Counting the levels of a Martin-type power law for bottom–charm mesons

In the continuum in three dimensions, H = −0.4∇² + V(r), in GeV and GeV⁻¹, for a reduced mass of 1.25, with V(r) = 7r^(1/10) − 8. For E = 1.2, 1 and 0.6, limit the number N(ℓ) of levels below E with angular momentum ℓ, and the total Σ(2ℓ + 1)N(ℓ).

Limits and their constants are rounded outwards to the digits shown (lower ones down, upper ones up), before being turned into whole counts. The tables' limits and the percentages come from the printed numbers.

In t = ln r, N(ℓ) counts the levels of −d²/dt² − q below −λ², where λ = ℓ + ½ and q = r²(E − V)/0.4. At E = 1.2, q = 23r² − 17.5r^(21/10), which peaks at r ≈ 9.4 and vanishes at 15.4. As q ≤ 97.62 ≤ 10.5², only ℓ ≤ 9 can count (Hardy). Each nodal interval needs its own share of ∫q₊^p dt, where q₊ = max(q, 0) (Bargmann for p = 1, otherwise Glaser–Martin–Grosse–Thirring):
∫q₊ dt ≈ 129.501, times 1/2, gives N ≤ 64.76/λ
∫q₊² dt ≈ 8589.8, times 3/16, gives N ≤ 1611/λ³
∫q₊⁴ dt ≈ 5.6697×10⁷, times 945/8192, gives N ≤ 6541000/λ⁷
∫√q₊ dt ≈ 19.932, times 2/π, gives N ≤ 12.69, as V is monotonic (Calogero–Cohn)
Solvable wells in t, with y ∝ r^b, give both limits. Morse's c + A(2y − y²) has ⌈(√A − √(λ² − c))/|b| − ½⌉ levels. Pöschl and Teller's c + Ay/(1 + y)² has ⌈(√(A + b²/4) − 2√(λ² − c))/b − ½⌉ levels. A negative count means none. Interval arithmetic proves:
(a) Aimed at ℓ = 0, y = (r/9.4)^(3/2) allows q ≥ −1.23 + 97(2y − y²), so N ≥ ⌈6.065 − 2√(λ² + 1.23)/3⌉.
(b) Aimed at ℓ = 6, y = (r/8.4)⁴ allows q ≤ 31.93 + 320y/(1 + y)², so N ≤ ⌈4.000 − √(λ² − 31.93)/2⌉ for λ² > 31.93.
(c) Aimed at ℓ = 0, y = r/9.4 allows q ≤ 99(2y − y²), so N ≤ ⌈9.450 − λ⌉.
The table has the three integral limits that depend on λ, which are to be rounded down, and the lettered ones, which are to be rounded up. Then come the range that all the limits prove, Calogero and Cohn's included, and the true N from a validated node count.
ℓ | p=1 | p=2 | p=4 | (a) | (b) | (c) | proved | N
0 | 129.6 | 12900 | 838000000 | 5.25 | none | 8.95 | 6–9 | 6
1 | 43.2 | 478 | 383000 | 4.82 | none | 7.95 | 5–8 | 5
2 | 25.91 | 104 | 10800 | 4.24 | none | 6.95 | 5–7 | 5
3 | 18.6 | 37.6 | 1020 | 3.61 | none | 5.95 | 4–6 | 4
4 | 14.4 | 17.7 | 176 | 2.97 | none | 4.95 | 3–5 | 4
5 | 11.8 | 9.69 | 42.97 | 2.32 | none | 3.95 | 3–4 | 3
6 | 9.97 | 5.87 | 13.4 | 1.66 | 2.40 | 2.95 | 2–3 | 2
7 | 8.64 | 3.82 | 4.91 | 1.01 | 1.54 | 1.95 | 2 | 2
8 | 7.62 | 2.63 | 2.05 | 0.35 | 0.83 | 0.95 | 1 | 1
9 | 6.82 | 1.88 | 0.94 | −0.32 | 0.19 | −0.05 | 0 | 0
The total, 216, is bracketed by 6 + 15 + 25 + 28 + 27 + 33 + 26 + 30 + 17 = 207 and 9 + 24 + 35 + 42 + 45 + 44 + 39 + 30 + 17 = 285. For ℓ ≤ 9, Bargmann alone allows 1226, and all the integrals 543. Numerically, as λ rises from ½, N drops at λ ≈ 1.48, 3.11, 4.67, 6.19, 7.69 and 9.15. These have Σλ ≈ 32.29 and Σλ³ ≈ 1593, which are 50% and 99% of their Lieb–Thirring limits, 64.76 and 1611.

At E = 1, q = 2.5(9r² − 7r^(21/10)), which peaks at r ≈ 7.6 and vanishes at 12.3. As q ≤ 61.53 ≤ 8.5², only ℓ ≤ 7 can count. The integrals are about 81.625, 3412.6, 8948500 and 15.824, so N ≤ 40.82/λ, 639.9/λ³, 1033000/λ⁷ and 10.08.
(a) Aimed at ℓ = 0, y = (r/7.6)^(3/2) allows q ≥ −0.69 + 61(2y − y²), so N ≥ ⌈4.706 − 2√(λ² + 0.69)/3⌉.
(b) Aimed at ℓ = 5, y = (r/6.9)⁴ allows q ≤ 22.35 + 180y/(1 + y)², so N ≤ ⌈2.892 − √(λ² − 22.35)/2⌉ for λ² > 22.35.
(c) Aimed at ℓ = 0, y = r/7 allows q ≤ 63(2y − y²), so N ≤ ⌈7.438 − λ⌉.
ℓ | p=1 | p=2 | p=4 | (a) | (b) | (c) | proved | N
0 | 81.7 | 5120 | 133000000 | 4.05 | none | 6.94 | 5–7 | 5
1 | 27.3 | 190 | 60500 | 3.56 | none | 5.94 | 4–6 | 4
2 | 16.4 | 40.96 | 1700 | 2.94 | none | 4.94 | 3–5 | 4
3 | 11.7 | 14.93 | 161 | 2.30 | none | 3.94 | 3–4 | 3
4 | 9.08 | 7.03 | 27.7 | 1.65 | none | 2.94 | 2–3 | 2
5 | 7.43 | 3.85 | 6.79 | 0.99 | 1.49 | 1.94 | 1–2 | 2
6 | 6.28 | 2.34 | 2.11 | 0.33 | 0.67 | 0.94 | 1 | 1
7 | 5.45 | 1.52 | 0.78 | −0.33 | −0.01 | −0.06 | 0 | 0
The total, 111, is bracketed by 5 + 12 + 15 + 21 + 18 + 11 + 13 = 95 and 7 + 18 + 25 + 28 + 27 + 22 + 13 = 140.

At E = 0.6, q = 21.5r² − 17.5r^(21/10), which peaks at r ≈ 4.8 and vanishes at 7.83. As q ≤ 23.69 ≤ 5.5², only ℓ ≤ 4 can count. The integrals are about 31.419, 505.63, 196450 and 9.8176, so N ≤ 15.71/λ, 94.81/λ³, 22670/λ⁷ and 6.26.
(a) Aimed at ℓ = 0, y = (r/4.8)^(3/2) allows q ≥ −0.36 + 24(2y − y²), so N ≥ ⌈2.765 − 2√(λ² + 0.36)/3⌉.
(b) Aimed at ℓ = 3, y = (r/4.4)⁴ allows q ≤ 8.74 + 68y/(1 + y)², so N ≤ ⌈1.622 − √(λ² − 8.74)/2⌉ for λ² > 8.74.
(c) Aimed at ℓ = 0, y = r/4.8 allows q ≤ 24(2y − y²), so N ≤ ⌈4.399 − λ⌉.
ℓ | p=1 | p=2 | p=4 | (a) | (b) | (c) | proved | N
0 | 31.5 | 759 | 2910000 | 2.24 | none | 3.90 | 3–4 | 3
1 | 10.5 | 28.1 | 1330 | 1.68 | none | 2.90 | 2–3 | 2
2 | 6.29 | 6.07 | 37.2 | 1.05 | none | 1.90 | 2 | 2
3 | 4.49 | 2.22 | 3.53 | 0.39 | 0.69 | 0.90 | 1 | 1
4 | 3.50 | 1.05 | 0.61 | −0.27 | −0.07 | −0.10 | 0 | 0
The total, 26, is bracketed by 3 + 6 + 10 + 7 = 26 and 4 + 9 + 10 + 7 = 30.